Two strictly correlated electrons in a dome-shaped cloud

In continuous three-dimensional space, two electrons have a density ρ ∝ (1 − r²/4) for r < 2. Pairs at distance d repel with w = 1/d. V is the least mean repulsion of any plan, a joint distribution of the two positions with density ρ.

Bounds on the repulsion are rounded outwards (lower ones down, upper ones up). Gaps come from the printed numbers.

The distance is at most r₁ + r₂, with equality on opposite sides of the centre. Its mean is therefore at most ∫rρ = 2.5, and as w is falling and convex, V ≥ w(∫rρ) ≥ 0.400. Placing the second electron at −r₁ gives V ≤ ∫ρ/(4r) ≤ 0.469. Convexity also makes it best to match small radii with large ones, since swapping partners brings two distances closer together whenever one pair has both larger radii. With N(r) the mean number within r, the optimal plan has N(r₁) = t and N(r₂) = 2 − t, for t uniform in (0, 1). The two radii meet at r = 1.29.

To bound its energy, cut t into K equal slices. Since w is convex, a pair's mean repulsion in a slice is at least w at its mean distance (Jensen), and at most the chord of w there, drawn across all distances that the positions' ranges allow (w at the least, if they are unbounded). For K = 5, with the chords from unrounded radii:
t | inner radius | outer radius | mean distance | repulsion ≥ | ≤
0 to 0.2 | 0 to 0.702 | 1.74 to 2.00 | 0.52162 + 1.8331 | 0.4246 | 0.4439
0.2 to 0.4 | 0.702 to 0.900 | 1.61 to 1.74 | 0.80732 + 1.6754 | 0.4027 | 0.4046
0.4 to 0.6 | 0.900 to 1.05 | 1.50 to 1.61 | 0.97616 + 1.5567 | 0.3948 | 0.3959
0.6 to 0.8 | 1.05 to 1.17 | 1.39 to 1.50 | 1.111 + 1.448 | 0.3907 | 0.3916
0.8 to 1 | 1.17 to 1.29 | 1.29 to 1.39 | 1.23016 + 1.34053 | 0.3890 | 0.3898

Averaging over the slices, with the last upper bound standing for V in gap/V:
K | V ≥ | V ≤ | gap/V | time
1 | 0.400 | 0.491 | 23% | <0.01 s
2 | 0.4002 | 0.4238 | 5.9% | <0.01 s
5 | 0.40036 | 0.40516 | 1.2% | <0.01 s
20 | 0.40049 | 0.40094 | 0.11% | 0.01 s
100 | 0.4005071 | 0.4005368 | 0.0074% | 0.06 s
500 | 0.40050863 | 0.40051076 | 0.00053% | 0.3 s

The dual certificate is the Kantorovich potential u, with u′(r) = w′(r + f), where f is the partner's radius, and u(∞) = 0. Then u(r₁) + u(r₂) − w(d) is greatest on the plan, where it equals 0.852, so V = ∫ρu − 0.852. Uncertified values:
r | N(r) | f | w(r + f) | u(r) | u(f)
0.25 | 0.010 | 1.95 | 0.455 | 0.795 | 0.512
0.44 | 0.052 | 1.876 | 0.432 | 0.758 | 0.526
0.63 | 0.147 | 1.783 | 0.414 | 0.724 | 0.542
0.81 | 0.299 | 1.675 | 0.402 | 0.694 | 0.560
0.94 | 0.450 | 1.584 | 0.396 | 0.673 | 0.575
1 | 0.531 | 1.54 | 0.394 | 0.664 | 0.582
1.1 | 0.681 | 1.46 | 0.391 | 0.648 | 0.594
1.2 | 0.847 | 1.37 | 0.389 | 0.633 | 0.608
1.3 | 1.025 | 1.27 | 0.389 | 0.618 | 0.622
1.4 | 1.211 | 1.166 | 0.390 | 0.603 | 0.638
1.6 | 1.577 | 0.919 | 0.397 | 0.572 | 0.677
1.8 | 1.874 | 0.598 | 0.417 | 0.539 | 0.729